Casimir bounds for Fe₅ as a cubane with a dangling site

All 5 sites are Fe³⁺ (s = 5/2). H = Σ J Sᵢ·Sⱼ over 7 bonds (model values, cm⁻¹):
J = 20 on 1–2, 1–3, 1–4, 2–3, 2–4, 3–4
J = 10 on 4–5
Bound E₀, the lowest of its 7776 energies, by splitting H into solvable pieces.

Bounds are rounded outwards (lower ones down, upper ones up). Gaps, the slack and its shares come from the printed numbers.

If H is a sum of pieces, E₀ is at least the sum of their lowest eigenvalues. S(A) sums the spins on the sites A, so S(A)² = Σ s(s+1) + 2Σ Sᵢ·Sⱼ. Two such spins of sizes a and b, coupled to c (written a ⊗ b → c), have S(A)·S(B) = [c(c+1) − a(a+1) − b(b+1)]/2. Images are under the 6 symmetries generated by (2 3) and (1 2).

Minimizing each bond, E₀ ≥ −6×20×(5/2)×(5/2 + 1) − 10×(5/2)×(5/2 + 1) = −1137.5. That would need S₄·S(1,2,3,5) = −4×8.75 = −35, below its minimum −27.5.

A star is a site with some of its neighbours. A linear program shares the couplings among stars:
  10 S₄·S(1,2,3,5) ≥ −10×(5/2)×(10 + 1) = −275
  10 S₁·S(2,3,4) ≥ −10×(5/2)×(15/2 + 1) = −212.5; likewise S₂·S(1,3,4) and S₃·S(1,2,4)
Pairs in several pieces get their full J: 2×10 = 20 on 1–2, 1–4 (and pairs equivalent by symmetry). So E₀ ≥ −275 − 3×212.5 = −912.5. No weights do better: ⟨Sᵢ·Sⱼ⟩ = −85/12 on 1–2, 1–3, 1–4, 2–3, 2–4, 3–4; −6.25 on 4–5 obeys all such inequalities at this energy. But it makes S(1,2,3,4)² = 35 + 2×(−6×85/12) = −50, below its minimum 0.

Adding triangles and tetrahedra:
  10 S(1,2,3,4)² ≥ 0
  10 S₄·S₅ ≥ −10×(5/2)×(5/2 + 1) = −87.5
Subtract the squares' s(s+1) terms, 40×8.75 = 350. So E₀ ≥ −87.5 − 350 = −437.5. Bicliques such as S(1,2)·S(3,4) gain nothing.

S(A)², S(B)² and S(A)·S(B) commute, so mixed pieces are solvable too, bonded or not:
  10 S₄·S(1,2,3,5) + 2.5 S(1,2,3,5)² is least at 5/2 ⊗ 5 → 5/2: 10×(−15) + 2.5×30 = −75
  5 S(1,2,3,4)² ≥ 0
  −5 S₅·S(1,2,3) + 2.5 S(1,2,3)² is least at 5/2 ⊗ 5/2 → 5: −5×6.25 + 2.5×8.75 = −9.375
Pairs in several pieces get their full J: 10 + 2×5 = 20 on 1–2; 2×10 = 20 on 1–4; 5 − 5 = 0 on 1–5. Subtract the squares' s(s+1) terms, 37.5×8.75 = 328.125. So E₀ ≥ −75 − 9.375 − 328.125 = −412.5.

Any state's mean energy bounds E₀ from above. A collinear state with 2, 4 down frustrates 1–3, 2–4 and gives −4×125 − 62.5 + 2×125 = −312.5. In a coupled state Sᵢ acts as gᵢS(A) (projection theorem), with g = 1 at first. Joining A to B adds the energy K times the product S(A)·S(B), where K = Σ J gᵢgⱼ over the bonds between them:
  Align S(1,5) to 5: g = 1/2.
  S₂ with S₃, 5/2 ⊗ 5/2 → 0: product (0 − 8.75 − 8.75)/2 = −8.75, K = 20, energy −175.
  S(1,5) with S₄, 5 ⊗ 5/2 → 5/2: product (8.75 − 30 − 8.75)/2 = −15, K = 20×(1/2) + 10×(1/2) = 15, energy −225.
So E₀ ≤ −175 − 225 = −400, with S = 5/2 carried by S(1,4,5).

method | certified E₀ | relative gap to −402.62
7 bonds | ≥ −1137.50 | 183%
+ 23 stars | ≥ −912.50 | 127%
+ 5 triangles and tetrahedra | ≥ −437.50 | 8.7%
+ 3 bicliques | ≥ −437.50 | 8.7%
3 pieces as above | ≥ −412.50 | 2.5%
SDP, ⟨O†O⟩ ≥ 0 for O linear in the spins (4 moments, <0.1 s) | ≥ −437.51 | 8.7%
SDP, O quadratic (20 moments, <0.1 s) | ≥ −404.04 | 0.35%
collinear | ≤ −312.50 | 22%
coupled | ≤ −400.00 | 0.65%
diagonalization (blocks ≤ 120, <0.1 s) | −402.63 to −402.62 | 0

Uncertified ⟨Sᵢ·Sⱼ⟩, averaged over images, in one of the degenerate ground states (coupled state in brackets): −2.92 (−2.92) on 1–2, −2.65 (−2.50) on 1–4, −6.87 (−7.50) on 4–5. The last split's slack, −402.62 + 412.5 = 9.88, divides among its pieces by how far their means in that state (from unrounded correlations) exceed their minima:
piece | mean | minimum | share with images
5 S(1,2,3,4)² | 8.0 | 0 | 81%
−5 S₅·S(1,2,3) + 2.5 S(1,2,3)² | −8.44 | −9.375 | 9%
10 S₄·S(1,2,3,5) + 2.5 S(1,2,3,5)² | −74.07 | −75 | 9%
Rounding makes the shares total 99%.

Diagonalization finds S = 5/2 for the ground state. It puts other total spins, led by 3/2, above −398.73, so at least 3.89 cm⁻¹ higher.